A quantum dot of 19 unit cubes in three layers

Layer 1:
· A · ·
· B C ·
D E F ·
G H · ·

Layer 2:
I J · ·
K L M ·
N O P Q
· · · ·

Layer 3:
· R · ·
· S · ·
· · · ·
· · · ·

Layers are stacked along z, with x to the right and y up the page. Bound the lowest eigenvalue λ of the continuum −∇² in the union of A to S, with ψ = 0 on its surface. How much does λ rise when one cube is removed?

Bounds, including those on each rise, are rounded outwards (lower ones down, upper ones up). Gaps and rises come from the printed bounds.

Enlarging the dot lowers λ, so the enclosing 4×4×3 box gives λ ≥ π²(1/16 + 1/16 + 1/9) ≥ 2.330. The ball of the same volume 19, with a radius just under 1.6554, lies lower too (Faber–Krahn), so λ ≥ π²/1.6554² ≥ 3.601. Along a wall-to-wall chord of length ℓ, the kinetic energy is at least π²/ℓ² per unit probability. Summed over the axis-parallel chords through a point, 1/ℓ² is 1/9 + 1/9 + 1/9 = 1/3 in L; 1/16 + 1/9 + 1/4 = 61/144 in B, E, N and O; 1/9 + 1/9 + 1/4 = 17/36 in J; 1/16 + 1/4 + 1/4 = 9/16 in P; 1/9 + 1/4 + 1/4 = 11/18 in D, F and M; 1/4 + 1/4 + 1/4 = 3/4 in C; and no less in A, G, H, I, K, Q, R and S. So λ ≥ π²/3 ≥ 3.289.

A plane section, which costs at least its own lowest level (certified separately), can replace two of the chords. Each cube then pays for its section and for the chord normal to it.

normal | sections and their lower bounds | a cheapest cube | λ ≥
x | ABEHJLORS 2.69; CFMP 4.93; DGIKN 8.51; Q 19.73 | O: 2.69 + π²/16 | 3.30
y | DEFNOPQ 3.49; BCKLMS 4.31; AIJR 8.10; GH 12.33 | E: 3.49 + π²/16 | 4.10
z | IJKLMNOPQ 2.69; ABCDEFGH 3.60; RS 12.33 | J: 2.69 + π²/9 | 3.78

The inscribed 2×2×2 box BCEFLMOP gives λ ≤ 3π²/4 ≤ 7.403. A better trial state mixes the normalized ground states of four boxes, each extended by zero: u₁ on BCEFLMOP (2×2×2, level 7.403), u₂ on ABJLRS (1×2×3, level 13.44), u₃ on DEFNOP (3×1×2, level 13.44) and u₄ on IJKLNO (2×3×1, level 13.44). Where they overlap, (∫uᵢuⱼ, ∫∇uᵢ·∇uⱼ) is (0.154, 0.170) for u₁u₂ and u₁u₄; (0.486, 2.94) for u₁u₃; (0.348, 1.63) for u₂u₄; (0.174, 0.812) for u₃u₄. These are rounded to the safe side, and ψ = 10u₁ + 2u₂ + u₃ + 2u₄ has ∫ψ² ≥ 134.52 and ∫|∇ψ|² ≤ 949.948, so λ ≤ 7.062.

Hersch's method gives each shared face its own number p, and adds p∫ψ² over that face to the energy on one side and −p∫ψ² on the other, which changes nothing in total. Each cube then separates into intervals with these Robin coefficients at their ends (∞ at walls), and λ is at least the lowest cube's level. The table gives each interval's two coefficients and its ground state, with rounded constants and coordinates measured within the cube, and adds up the exact levels, each rounded down.

cube | x ends: ground state | y | z | level ≥
A | (∞, ∞): sin(πx) | (−2, ∞): sinh(1.92(1−y)) | (∞, −1.1): sinh(0.553z) | 9.86 − 3.67 − 0.31 = 5.88
B | (∞, 0.7): sin(1.92x) | (−0.3, 2): sin(0.831(1−y) + 0.39) | (∞, −0.5): sin(1.17z) | 3.68 + 0.68 + 1.35 = 5.71
C | (−0.7, ∞): sin(0.921(1−x)) | (0.2, ∞): sin(1.69(1−y)) | (∞, −0.2): sin(1.43z) | 0.84 + 2.85 + 2.05 = 5.74
D | (∞, −1.4): sinh(1.14x) | (2.2, ∞): sin(2.33(1−y)) | (∞, −0.3): sin(1.35z) | −1.31 + 5.41 + 1.82 = 5.92
E | (1.4, 0.4): cos(1.19x − 0.87) | (2.8, 0.3): sin(1.34y + 0.45) | (∞, 0): sin(πz/2) | 1.41 + 1.80 + 2.46 = 5.67
F | (−0.4, ∞): sin(1.26(1−x)) | (∞, −0.2): sin(1.43y) | (∞, −0.2): sin(1.43z) | 1.59 + 2.05 + 2.05 = 5.69
G | (∞, −0.7): sin(0.921x) | (∞, −2.2): sinh(2.14y) | (∞, ∞): sin(πz) | 0.84 − 4.58 + 9.86 = 6.12
H | (0.7, ∞): sin(1.92(1−x)) | (∞, −2.8): sinh(2.78y) | (∞, ∞): sin(πz) | 3.68 − 7.72 + 9.86 = 5.82
I | (∞, −2.3): sinh(2.25x) | (−0.6, ∞): sin(1.05(1−y)) | (∞, ∞): sin(πz) | −5.06 + 1.10 + 9.86 = 5.90
J | (2.3, ∞): sin(2.35(1−x)) | (−1.6, ∞): sinh(1.43(1−y)) | (1.1, 1.7): cos(1.49z − 0.64) | 5.50 − 2.04 + 2.21 = 5.67
K | (∞, −2): sinh(1.92x) | (−0.5, 0.6): sinh(0.440(1−y) + 0.94) | (∞, ∞): sin(πz) | −3.67 − 0.20 + 9.86 = 5.99
L | (2, 0.9): cos(1.48x − 0.93) | (0.3, 1.6): cos(1.18y − 0.25) | (0.5, 3): sin(1.45(1−z) + 0.45) | 2.19 + 1.39 + 2.10 = 5.68
M | (−0.9, ∞): sin(0.542(1−x)) | (0.1, ∞): sin(1.63(1−y)) | (0.2, ∞): sin(1.69(1−z)) | 0.29 + 2.66 + 2.85 = 5.80
N | (∞, −1.2): sinh(0.790x) | (∞, 0.5): sin(1.84y) | (0.3, ∞): sin(1.74(1−z)) | −0.63 + 3.37 + 3.03 = 5.77
O | (1.2, 0.5): cos(1.19x − 0.79) | (∞, −0.3): sin(1.35y) | (0, ∞): cos(πz/2) | 1.41 + 1.82 + 2.46 = 5.69
P | (−0.5, 3.7): sin(0.799(1−x) + 0.21) | (∞, −0.1): sin(1.50y) | (0.2, ∞): sin(1.69(1−z)) | 0.63 + 2.26 + 2.85 = 5.74
Q | (−3.7, ∞): sinh(3.70(1−x)) | (∞, ∞): sin(πy) | (∞, ∞): sin(πz) | −13.66 + 9.86 + 9.86 = 6.06
R | (∞, ∞): sin(πx) | (−1.5, ∞): sinh(1.29(1−y)) | (−1.7, ∞): sinh(1.55(1−z)) | 9.86 − 1.66 − 2.42 = 5.78
S | (∞, ∞): sin(πx) | (∞, 1.5): sin(2.17y) | (−3, ∞): sinh(2.98(1−z)) | 9.86 + 4.72 − 8.91 = 5.67

Hence λ ≥ 5.67, set by E, J and S, which beats the planes' 4.10. Subdividing tightens this. Each row below uses the optimal p on its grid for the lower bound, and Rayleigh–Ritz with piecewise triquadratic functions for the upper one. Graded parts grow as 1:3:5 from both ends.

parts per side | numbers p | functions | lower | upper | gap/upper | time
1 | 29 | 61 | 5.73 | 6.52 | 12% | 10 ms
2 equal | 344 | 811 | 5.96 | 6.40 | 6.9% | 70 ms
4 equal | 3200 | 8023 | 6.15 | 6.36 | 3.3% | 1.2 s
4 graded | 3200 | 8023 | 6.20 | 6.35 | 2.4% | 1.3 s
6 graded | 11304 | 28931 | 6.263 | 6.336 | 1.2% | 14 s

Removing a cube can only raise λ. The same method encloses the new level, here for seven of the cubes, favouring the well-occupied ones, beside the (uncertified) probability that each held before. Rises are measured from [6.263, 6.336].

removed | probability | lower | upper | rise
B | 12% | 8.83 | 9.17 | 39% to 47%
E | 13% | 8.18 | 8.52 | 29% to 37%
F | 7.2% | 7.47 | 7.79 | 17% to 25%
L | 21% | 9.33 | 9.64 | 47% to 54%
N | 1.5% | 6.55 | 6.69 | 3.3% to 6.9%
O | 15% | 8.77 | 9.12 | 38% to 46%
P, which cuts off Q | 8.0% | 7.62 | 7.95 | 20% to 27%